One electron on the bare nuclei of C₂H₄O₂ (SMILES O=CCO)

The 8 nuclei of C₂H₄O₂ are fixed by this idealized Z-matrix, in bohr and degrees:
O1
C2 O1 2.3
C3 C2 2.85 O1 123
O4 C3 2.7 C2 112 O1 5
H5 C2 2.1 O1 122 C3 180
H6 C3 2.05 C2 109 O1 125
H7 C3 2.05 C2 109 O1 −115
H8 O4 1.85 C3 106 C2 −10
One nonrelativistic electron in ℝ³ has H = −½Δ − Σ Zᵢ/rᵢ in atomic units. We enclose the deepest levels of this ion, C₂H₄O₂³¹⁺.

Bounds are rounded outwards (lower ones down, upper ones up). Percentages come from the printed numbers.

Near a nucleus Z, the other 7 attract by Φ + U₁ + U₂ + …, where the multipole Uₗ has the angular mean square (Mₗrˡ)²/(2l+1), so M₁ is the field. Its 1s level should be near e = −Z²/2 − Φ. Distances are shown rounded, but all sums use them unrounded.
O1: Φ = 6/2.3 + 6/4.53 + 8/5.15 + 1/3.85 + 1/5.88 + 1/5.78 + 1/4.06 ≈ 6.335, so e ≈ −38.335. The fields, 1.1 from C2, 0.30 from O4, 0.29 from C3, 0.067 from H5 and 3 more, combine to M₁ = 1.70; M₂ = 0.542 and M₃ = 0.216.
C2: Φ = 8/2.3 + 6/2.85 + 8/4.60 + 1/2.1 + 2×1/4.02 + 1/4.38 ≈ 8.524, so e ≈ −26.524. The fields, 1.5 from O1, 0.74 from C3, 0.38 from O4, 0.23 from H5 and 3 more, combine to M₁ = 1.31; M₂ = 0.686 and M₃ = 0.363.
C3: Φ = 8/4.53 + 6/2.85 + 8/2.7 + 1/4.19 + 2×1/2.05 + 1/3.67 ≈ 8.319, so e ≈ −26.319. The fields, 1.1 from O4, 0.74 from C2, 0.39 from O1, 0.24 from H6 and 3 more, combine to M₁ = 1.16; M₂ = 0.305 and M₃ = 0.280.
O4: Φ = 8/5.15 + 6/4.60 + 6/2.7 + 1/6.48 + 2×1/3.87 + 1/1.85 ≈ 6.291, so e ≈ −38.291. The fields, 0.82 from C3, 0.30 from O1, 0.29 from H8, 0.28 from C2 and 3 more, combine to M₁ = 1.43; M₂ = 0.341 and M₃ = 0.163.

Cutting space into disjoint balls and their exterior, with Neumann conditions, lowers every level. For a nucleus alone in a ball of radius d, the slopes of hydrogen's regular s and p solutions at Zd give floors, in units of Z²: O (d = 1) has its first two levels above −0.501×64 and −0.159×64; C (d = 0.9) has its first two levels above −0.504×36 and −0.183×36; H (d = 0.6) has no level under −2.557. In O1's ball the others attract by at most Σ Z/(distance − 1) ≈ 6/1.3 + 6/3.53 + 8/4.15 + 1/2.85 + 1/4.88 + 1/4.78 + 1/3.06, which rounds up to 9.4. The exterior's potential is harmonic, so it is lowest on some ball's surface. For each ball, here are that attraction, the floors under its first two levels, and the floor under the potential on its surface.
ball | others | first | second | surface
O1 | 9.4 | −41.5 | −19.6 | −17.4
C2 | 12.8 | −31.0 | −19.4 | −19.5
C3 | 12.2 | −30.4 | −18.8 | −18.9
O4 | 9.2 | −41.3 | −19.4 | −17.2
H8 (the worst H) | 12.9 | −15.5 | – | −14.6
So at most 4 levels lie under ρ = −19.6, set by O1's second level, and the ground energy is at least −41.5, against −512 for the united atom.

With that count, Temple's lower bound lies about σ²/(−19.6 − e) under the energy of a trial function with variance σ². A plain 1s has σ² ≈ M₁²/Z² + 9M₂²/2Z⁴ + 45M₃²/Z⁶. The factor 1 + Σ Uₗ(1/(lZ²) + r/((l+1)Z)), over l ≤ L, cancels those multipoles and gains about 9M₁²/4Z⁴ + 15M₂²/2Z⁶ + 525M₃²/8Z⁸.
O1: σ² ≈ 1.70²/64 + 0.542²/910 + 0.216²/5825 ≈ 0.045, and with every remainder bounded it is at most 0.046, costing 0.046/18.7 = 0.0025. Polarizing gains 0.0016 + 8.4×10⁻⁶ + 1.8×10⁻⁷, and leaves σ² ≤ 0.00046, 3.3×10⁻⁵, 2.2×10⁻⁵ for L = 1, 2, 3.
C2: σ² ≈ 1.31²/36 + 0.686²/288 + 0.363²/1037 ≈ 0.049, and with every remainder bounded it is at most 0.050, costing 0.050/6.92 = 0.0072. Polarizing gains 0.0030 + 7.6×10⁻⁵ + 5.1×10⁻⁶, and leaves σ² ≤ 0.0022, 0.00031, 0.00013 for L = 1, 2, 3.
C3: σ² ≈ 1.16²/36 + 0.305²/288 + 0.280²/1037 ≈ 0.038, and with every remainder bounded it is at most 0.039, costing 0.039/6.72 = 0.0058. Polarizing gains 0.0023 + 1.5×10⁻⁵ + 3.1×10⁻⁶, and leaves σ² ≤ 0.00053, 0.00016, 6.3×10⁻⁵ for L = 1, 2, 3.
O4: σ² ≈ 1.43²/64 + 0.341²/910 + 0.163²/5825 ≈ 0.032, and with every remainder bounded it is at most 0.033, costing 0.033/18.7 = 0.0018. Polarizing gains 0.0011 + 3.3×10⁻⁶ + 1.0×10⁻⁷, and leaves σ² ≤ 0.00018, 1.6×10⁻⁵, 1.1×10⁻⁵ for L = 1, 2, 3.

Lehmann's method treats the 4 functions together: if (H−λ)(H−ρ) is negative on the span of m of them, m levels lie between λ and ρ. Terms between sites are bounded by Cauchy–Schwarz. This and Ritz's upper bounds take 0.4 s of interval arithmetic. The table has each level's enclosure without polarization, its widths before rounding as L grows, and the best enclosure.
level | near | L=0 | widths at L=1, 2, 3 | best | width/Φ
1 | O1 | [−38.3373, −38.3348] | 2×10⁻⁵, 2×10⁻⁶, 1×10⁻⁶ | [−38.336451, −38.336449] | 3×10⁻⁵%
2 | O4 | [−38.2927, −38.2909] | 9×10⁻⁶, 8×10⁻⁷, 5×10⁻⁷ | [−38.2920507, −38.2920501] | 1×10⁻⁵%
3 | C2 | [−26.5317, −26.5244] | 0.0003, 5×10⁻⁵, 2×10⁻⁵ | [−26.52750, −26.52747] | 0.0004%
4 | C3 | [−26.3252, −26.3194] | 8×10⁻⁵, 2×10⁻⁵, 1×10⁻⁵ | [−26.32179, −26.32177] | 0.0002%

The O levels spread over at least 0.0443, from O1 up to O4. The C levels spread over at least 0.205, from C2 up to C3. To more digits C2's e is in [−26.5244056, −26.5244055], so level 3 lies between 0.00306 and 0.00310 below it. The balls' −41.5 was 8.3% too low.